Certifying the spin gap of a C₁₀H₁₀ hydrocarbon with one pentagon in the Pariser–Parr–Pople model

The molecule is C₁₀H₁₀, with the SMILES C=CC=C1C=CC(C=C)=C1. Its 10 carbons, numbered in that order, have one π orbital each, and the 10 bonds are 1–2–…–9, 4–10 and 7–10. The Hamiltonian is H = −t Σ hᵢⱼ + U Σ nᵢ↑nᵢ↓ + Σ Vᵢⱼ(nᵢ − 1)(nⱼ − 1), where hᵢⱼ = Σσ (c†ᵢσ cⱼσ + h.c.) hops along a bond. Here t = 2.4 eV and U = 11.26 eV. The geometry is idealized as flat, with bonds of 1.4 Å, regular rings, radial bonds from the rings and 120° angles in the chains; 1–2–3–4, 2–3–4–10 and 10–7–8–9 are trans. The last sum has each pair of atoms once. At r Å apart, Vᵢⱼ is Ohno's form U/√(1 + (Ur/14.4)²) rounded to 0.01 eV, which at the shortest distances gives 7.59 eV at 1.40 Å, 5.54 eV at 2.265 Å and 5.25 eV at 2.425 Å.

For 10 π electrons in this finite lattice model, E(S) is the lowest energy with total spin S. Which spin lies lowest, and by how much?

Bounds are rounded outwards (lower ones down, upper ones up). Gaps and ratios come from the rounded numbers.

The Hückel levels are −5.411, −3.903, −2.848, −1.673, −1.163, 0.370, 2.163, 3.066, 4.551 and 4.848 eV, so 10 free electrons close a shell below a gap of 1.533 eV. Atom by atom, the frontier orbitals are (0.19, 0.09, −0.15, −0.16, −0.42, −0.04, 0.40, −0.25, −0.52, 0.48) at −1.163 eV and (0.58, −0.09, −0.57, 0.18, 0.26, −0.22, −0.22, −0.04, 0.23, 0.29) at 0.370 eV. The odd ring on atoms 4, 5, 6, 7 and 10 puts the graph outside Lieb's theorem. The table has the first four of the six possible spins.

S | multiplets | free electrons | E(S) ≤ (Lanczos vector)
0 | 19,404 | −30.00 | −21.044
1 | 29,700 | −28.46 | −20.068
2 | 12,375 | −24.63 | −17.230
3 | 1,925 | −18.71 | −12.968

The trial states suggest Δ = E(1) − E(0) ≈ 0.976 eV, but a positive lower bound on Δ needs a lower bound on E(1) above −21.044 eV. We minimize ⟨H⟩ over moments for which ⟨A†B⟩ is a positive semidefinite matrix, and verify the dual solution in interval arithmetic. The sector enters as ⟨A†Z⟩ = 0 for Z = Σnᵢ − 10 and the total Sᶻ − S and S⁺, which annihilate a multiplet's top state. Rung 0 draws A and B from 1, cᵢσ, nᵢ, nᵢ↑nᵢ↓, cᵢ↑cᵢ↓ and the spins Sᵢ, and each later rung adds a family, all together with adjoints, spin-rotated images and i ↔ j.

rung | added | moments | seconds | E(0) ≥ | E(1) ≥ | Δ ≥ | Δ ≤
0 | – | 335 and 615 | 0.6 | −29.578 | −28.253 | −7.209 | 9.510
1 | nᵢ↓cᵢ↑ on the 10 atoms | 470 and 885 | 0.8 | −24.750 | −23.720 | −2.676 | 4.682
2 | c†ᵢσ cⱼσ′ and cᵢσ cⱼσ′ on the 10 bonds | 1024 and 2375 | 9.7 | −22.635 | −21.390 | −0.346 | 2.567
3 | Sᶻᵢcⱼ↑ + S⁻ᵢcⱼ↓ on the 10 bonds | 1476 and 3279 | 23 | −22.112 | −21.070 | −0.026 | 2.044

No rung proves Δ > 0: the last leaves 1.002 eV between the bounds on E(1), which is 1.0 times the expected gap. The differences of each rung's two lower bounds, 1.030, 1.245 and 1.042 eV from rung 1 on, are only estimates. At rung 1, a rotation-invariant mixture with only ⟨S²⟩ ≥ 2 has 470 moments and gives E(1) ≥ −24.750 eV, a loss of 1.030 eV. Keeping Sᶻ = 1 but dropping the condition on S⁺ gives −23.720 eV, with no loss at these digits.

Some uncertified moments at rung 3, beside the trial states', are:

moment | S = 0, optimum | S = 0, trial | S = 1, optimum | S = 1, trial
⟨Sᶻ₁⟩ | 0.000 | 0.000 | 0.237 | 0.233
⟨Sᶻ₂⟩ | 0.000 | 0.000 | −0.037 | −0.072
⟨Sᶻ₃⟩ | 0.000 | 0.000 | 0.198 | 0.244
⟨Sᶻ₄⟩ | 0.000 | 0.000 | 0.007 | −0.056
⟨Sᶻ₅⟩ | 0.000 | 0.000 | 0.125 | 0.222
⟨Sᶻ₆⟩ | 0.000 | 0.000 | 0.044 | −0.035
⟨Sᶻ₇⟩ | 0.000 | 0.000 | 0.088 | 0.132
⟨Sᶻ₈⟩ | 0.000 | 0.000 | 0.006 | −0.037
⟨h₁₂⟩ | 1.539 | 1.656 | 1.360 | 1.451
⟨h₂₃⟩ | 1.033 | 0.862 | 1.176 | 1.120
⟨h₃₄⟩ | 1.261 | 1.404 | 0.944 | 0.894
⟨h₄₅⟩ | 0.879 | 0.727 | 0.961 | 0.865
⟨h₄,₁₀⟩ | 0.977 | 0.808 | 1.168 | 1.316
⟨h₅₆⟩ | 1.492 | 1.611 | 1.257 | 1.163
⟨h₆₇⟩ | 0.881 | 0.736 | 1.070 | 1.254
⟨h₇₈⟩ | 0.839 | 0.742 | 0.995 | 0.919
electrons per orbital at −2.848 | 1.945 | 1.907 | 1.926 | 1.902
electrons per orbital at −1.673 | 1.847 | 1.823 | 1.719 | 1.826
electrons per orbital at −1.163 | 1.777 | 1.840 | 1.224 | 1.089
electrons per orbital at 0.370 | 0.315 | 0.288 | 0.934 | 1.006

For the plain Hubbard model on the same graph, in units of t, the first rungs give these lower bounds on Δ.

model | E(0) ≤ | E(1) ≤ | difference | rung 1 | rung 2
Hubbard, U = 1t | −10.163 | −9.667 | 0.496 | 0.311 | 0.337
Hubbard, U = 2t | −8.246 | −7.859 | 0.387 | −0.115 | −0.034
Hubbard, U = 4t | −5.609 | −5.362 | 0.247 | −0.634 | −0.487